Two electrons in an elliptic quantum dot

Two electrons in a trap with frequencies 1 and 2.5 have the relative Hamiltonian H = p² + ¼[x² + 6.25y²] + λ/r on ℝ², in oscillator units, with λ = 9. E₁ ≤ E₂ ≤ … are its triplet levels that are odd in x and even in y.

Bounds, including ρ, are rounded outwards (lower ones down, upper ones up). Gaps come from the printed numbers.

At λ = 0, the levels (i + ½) + 2.5(j + ½), with i odd and j even, begin with 2.75 at (1, 0), 4.75 at (3, 0), 6.75 at (5, 0), 7.75 at (1, 2), 8.75 at (7, 0), 9.75 at (3, 2), 10.75 at (9, 0) and 11.75 at (5, 2). The tangent 9/r ≥ 13.5/2.79 − 4.5r²/2.79³ takes 0.82882 off each squared trap frequency, leaving modes 0.4137 and 2.3283. So E₁ ≥ 6.623 from 4.8387 + 1.5 × 0.4137 + 0.5 × 2.3283 and E₂ ≥ 7.450 from 4.8387 + 3.5 × 0.4137 + 0.5 × 2.3283.

Trial functions are rᵏ cos lθ exp(−0.4r²), with θ the angle from the x axis and |l| ≤ k ≤ D. H sends rᵏ to (l² − k²)rᵏ⁻² + λrᵏ⁻¹ + (1.6k + 1.6)rᵏ + (0.9225 − 1.3125 cos²θ)rᵏ⁺², and between l = 1, 3 and 5, cos²θ has diagonal 3/4, 1/2, 1/2 and couplings 1/4 and 1/4.

Levels rise with λ, and if Eₙ₊₁ ≥ ρ, a state with mean η < ρ and variance σ² proves Eₙ ≥ η − σ²/(ρ − η). So start from E₈ ≥ 11.75, and raise λ while the Ritz value of E₇ (D = 28) stays under that.
λ | Ritz values just below η | η − σ²/(ρ − η) | from here on
2.25 | 7.81, 8.88, 9.72, 10.71 | 11.6561 − (2.9×10⁻⁶)/(11.75 − 11.6561) | E₇ ≥ 11.656
4.25 | 6.91, 8.70, 9.80, 10.55 | 11.51803 − (2.06×10⁻⁷)/(11.656 − 11.51803) | E₆ ≥ 11.518
6.5 | 6.17, 7.89, 9.63, 10.75 | 11.4339 − (5.9×10⁻⁷)/(11.518 − 11.4339) | E₅ ≥ 11.433
8 | 6.78, 8.50, 10.23 | 11.3383 − (3.9×10⁻⁸)/(11.433 − 11.3383) | E₄ ≥ 11.338

At λ = 9, take ρ = 11.338. On the lowest three Ritz vectors, each negative eigenvalue μ of H − ρ against (H − ρ)² gives one of Lehmann's lower bounds ρ + 1/μ, from E₃ down. E₁'s gap is relative to its Coulomb shift 4.42.
D | functions | E₃ | E₂ | E₁ | σ² for E₁ | gap | time
4 | 6 | [7.67, 13.02] | [3.30, 10.40] | ≤ 7.512 | 1.6 | – | 6 ms
6 | 12 | [8.59, 11.83] | [7.06, 9.35] | ≤ 7.241 | 0.52 | – | 20 ms
8 | 20 | [8.97, 11.10] | [7.16, 9.01] | [−1.96, 7.19] | 0.12 | 207% | 10 ms
12 | 42 | [10.02, 10.65] | [8.855, 8.889] | [7.17029, 7.17106] | 0.0028 | 0.017% | 20 ms
16 | 72 | [10.582, 10.609] | [8.88450, 8.88503] | [7.1708862, 7.1708947] | 3.5×10⁻⁵ | 0.00019% | 40 ms
24 | 156 | [10.6072739, 10.6072818] | [8.884963758, 8.884963833] | [7.170893167, 7.170893168] | 2.4×10⁻⁹ | 2.3×10⁻⁸% | 0.11 s
For E₁ alone, ρ = 7.450 would have served too. E₁'s trial state has weights 0.7094, 0.2381, 0.0454, 0.0063, 0.0007 in l = 1, 3, 5, 7, 9, and under 0.0001 in each other l.